Quantum free energy of an octic well at T = 2

With ħ and Boltzmann's constant 1, H = p²/2 + V on the whole line, and V = (1/4)x⁸ − 2x². Bound F = −T ln Z, where Z = tr e^(−H/T).

Bounds are rounded outwards (lower ones down, upper ones up), and the gaps between them come from the printed numbers, unless stated otherwise.

Take a Gaussian state centred at 0 with variances 3/8 in x and 7/3 in p. By Wick, ⟨x⁸⟩ ≈ 2.0764 and ⟨x²⟩ ≈ 0.3750, so ⟨H⟩ ≈ 1.16667 + 0.51910 − 0.75000 ≈ 0.93577. The variances' product is (n + ½)² = 7/8, and that Bose occupation n gives the entropy S = (n + 1)ln(n + 1) − n ln n ≈ 0.88086. Any state has ⟨H⟩ − TS ≥ F (Gibbs–Bogoliubov), so F ≤ −0.8259.

Oscillator states |n⟩ of frequency 7/3 have ⟨H⟩ ≈ 0.03690n⁴ + 0.07380n³ + 0.1845n² + 0.4571n + 0.2101, whose lowest values are 0.210, 0.962, 3.043, 8.223, 19.160. By Peierls's inequality their Boltzmann factors sum to at most Z, so all those with n ≤ 39 together give F ≤ −1.1228.

From below, V = (93/125)x² − 7203/2500 + P with P = ((1/4)x⁴ + (7/10)x² + 147/100)(x² − 7/5)² ≥ 0. Dropping P lowers every level, and leaves a harmonic well with floor −7203/2500 and ω² = 186/125. The floor plus T ln(2 sinh(ω/2T)), about −2.8812 − 0.9580, gives F ≥ −3.8392.

Golden–Thompson, tr e^(A+B) ≤ tr e^A e^B, puts F above its classical value: Z ≤ √(T/2π) ∫e^(−V/T). The first factor is 0.5642, and interval arithmetic puts the integral at most 4.81913, so F ≥ −2.0005. Keeping ω²x²/2 with the kinetic energy, for ω = 3/2, Mehler's kernel gives Z ≤ √(ω/(2π sinh(ω/T))) ∫exp((κx² − V)/T) with κ = ω²/2 − Tω tanh(ω/2T) ≈ 0.04993. The first factor is 0.5388, and with κ unrounded the integral is at most 4.923, so F ≥ −1.9511.

Jensen's inequality for paths about their centroid (Feynman–Hibbs) smears V with variance 1/(12T) = 1/24 into (1/4)x⁸ + (7/24)x⁶ + (35/384)x⁴ − (9181/4608)x² − 36829/442368. The same formula then bounds Z from below, with an integral of at least 4.0051, so F ≤ −1.6304. Binding paths to their centroid with frequency ω = 4 (Feynman–Kleinert) cuts the variance to v = (T/ω²)(u coth u − 1) ≈ 0.03912941, where u = ω/2T, and adds T ln(sinh u/u) − ω²v/2 ≈ 0.009843. The potential is then about 0.25x⁸ + 0.2739x⁶ + 0.08038x⁴ − 1.994x² − 0.06835. Unrounded, it gives an integral of at least 4.028, so F ≤ −1.6418.

Another split, picked for its gap in a larger basis, is V = (289/27)x² − 2401/108 + P with P = ((1/4)x⁴ + (7/6)x² + 49/12)(x² − 7/3)². Now keep P, and let Π project on the harmonic well's lowest states. The levels of ΠHΠ bound F from above. Replacing P by the smaller PΠ(ΠPΠ)⁻¹ΠP (Bazley–Fox) bounds it from below, and changes only finitely many harmonic levels, so the rest sum exactly. Gaps are relative to the estimated mean energy above V's minimum, Δ ≈ 2.38.
states | F ≥ | F ≤ | gap/Δ | time
2 | −11.054 | 0.293 | 477% | <0.01 s
4 | −3.772 | −0.914 | 120% | <0.01 s
6 | −1.781 | −1.529 | 11% | <0.01 s
8 | −1.694 | −1.644 | 2.1% | <0.01 s
12 | −1.6744 | −1.6700 | 0.18% | <0.01 s
16 | −1.67283 | −1.67228 | 0.023% | <0.01 s
24 | −1.672628 | −1.672617 | 0.00046% | <0.01 s
32 | −1.6726252 | −1.6726246 | 2.5×10⁻⁵% | <0.01 s
With 12 states the first levels lie in [−0.320, −0.317], [0.425, 0.431], [2.737, 2.746], [5.57, 5.61], [9.05, 9.12]. With the first split, 12 states would leave an unrounded gap of 16% of Δ. That split's harmonic bound beats the first row's lower bound.

These are the bounds on F over a range of temperatures, with each simple method's parameters chosen anew.
T | harmonic: F ≥ | classical: F ≥ | Mehler: F ≥ | 32 states | Gaussian: F ≤ | Peierls: F ≤ | Hibbs: F ≤ | Kleinert: F ≤
8 | −15.756 | −11.131 | −11.084 | [−10.961, −10.960] | −8.858 | −9.943 | −10.956 | −10.957
4 | −7.291 | −4.476 | −4.427 | [−4.247, −4.246] | −2.958 | −3.529 | −4.233 | −4.236
2 | −3.840 | −2.001 | −1.952 | [−1.673, −1.672] | −0.825 | −1.122 | −1.630 | −1.641
1 | −2.490 | −1.236 | −1.191 | [−0.741, −0.740] | −0.154 | −0.273 | −0.612 | −0.658
1/2 | −1.996 | −1.165 | −1.125 | [−0.422, −0.421] | 0.008 | −0.008 | −0.121 | −0.253